Bazley's bounds for two particles on a sphere, with dipolar repulsion

Two spin-½ fermions on the surface of a sphere in ℝ³ have H = −½(∇₁² + ∇₂²) + V, with V = 1/r³ along the chord r, for unit radius. E is the lowest level of symmetry ¹S, whose states are functions of r alone.

Bounds are rounded outwards (lower ones down, upper ones up). Gaps come from the printed numbers.

Write the state as f(r) times the free state with orbital momenta 0 and 0. On f, H = K + V, and means ⟨…⟩ have the weight r on [0, 2]. Here Krᵏ = ¼k(k + 2) rᵏ − k² rᵏ⁻², so Kr² = −4 + 2r² and Kr⁴ = −16r² + 6r⁴. ⟨Krᵏ⟩ = 0 and ⟨r⟩ = 4/3 give ⟨r²⟩ = 2, ⟨r³⟩ = 16/5, ⟨r⁴⟩ = 16/3, ⟨r⁵⟩ = 64/7, ⟨r⁶⟩ = 16, ⟨r⁷⟩ = 256/9, ⟨r⁸⟩ = 256/5, ⟨r⁹⟩ = 1024/11 and ⟨r¹¹⟩ = 4096/13.

K has eigenfunctions f₀ = 1, f₁ = 1 − (1/2)r² and f₂ = 1 − (3/2)r² + (3/8)r⁴, at 0, 2 and 6, and ⟨f₁²⟩ = ⟨1 − r² + (1/4)r⁴⟩ = 1 − 2 + 4/3 = 1/3 and ⟨f₂²⟩ = ⟨1 − 3r² + 3r⁴ − (9/8)r⁶ + (9/64)r⁸⟩ = 1 − 6 + 16 − 18 + 36/5 = 1/5. If P projects on the first n, Schwarz's inequality gives Bazley's V ≥ P(PV⁻¹P)⁻¹P. K plus this smaller operator is an n × n matrix with all other levels untouched, so its levels are lower bounds. V⁻¹ = r³ needs
⟨f₀|r³|f₀⟩ = ⟨r³⟩ = 16/5
⟨f₀|r³|f₁⟩ = ⟨r³ − (1/2)r⁵⟩ = 16/5 − 32/7 = −48/35
⟨f₁|r³|f₁⟩ = ⟨r³ − r⁵ + (1/4)r⁷⟩ = 16/5 − 64/7 + 64/9 = 368/315
⟨f₀|r³|f₂⟩ = ⟨r³ − (3/2)r⁵ + (3/8)r⁷⟩ = 16/5 − 96/7 + 32/3 = 16/105
⟨f₁|r³|f₂⟩ = ⟨r³ − 2r⁵ + (9/8)r⁷ − (3/16)r⁹⟩ = 16/5 − 128/7 + 32 − 192/11 = −208/385
⟨f₂|r³|f₂⟩ = ⟨r³ − 3r⁵ + 3r⁷ − (9/8)r⁹ + (9/64)r¹¹⟩ = 16/5 − 192/7 + 256/3 − 1152/11 + 576/13 = 10288/15015.
Normalized, V⁻¹ ≈ [[3.200, −2.375, 0.3407], [−2.375, 3.505, −2.092], [0.3407, −2.092, 3.426]], which is inverted before rounding.
n = 1 gives the level 1/(16/5) ≈ 0.313 < 2, so E ≥ 0.312.
For n = 2, inverting and adding K gives [[0.629, 0.426], [0.426, 2.574]], with lowest eigenvalue 1.6015 − √(0.9725² + 0.426²) ≈ 0.540 < 6, so E ≥ 0.539.
For n = 3, inverting and adding K gives [[0.9463, 0.9210, 0.4684], [0.9210, 3.3455, 0.7302], [0.4684, 0.7302, 6.6913]], with lowest eigenvalue 0.626 < 12, so E ≥ 0.626.

Against the weight's r, ⟨r⁻³⟩ diverges, so first-order theory gives no upper bound. Here are the bounds on E, with gaps relative to V's shift of this level, about 0.673.
n | lower | below the final upper bound
1 | 0.312 | 54%
2 | 0.539 | 20%
4 | 0.655 | 2.7%
8 | 0.67243 | 0.081%
16 | 0.672930 | 0.0071%
32 | 0.6729705 | 0.0011%
The last step divides the gap by 0.0071/0.0011 ≈ 6.5. Inner projections and Rayleigh–Ritz on 24 powers of r, odd ones included and the trial ones starting at r (0.26 s), give 0.6729777765 ≤ E ≤ 0.6729777839.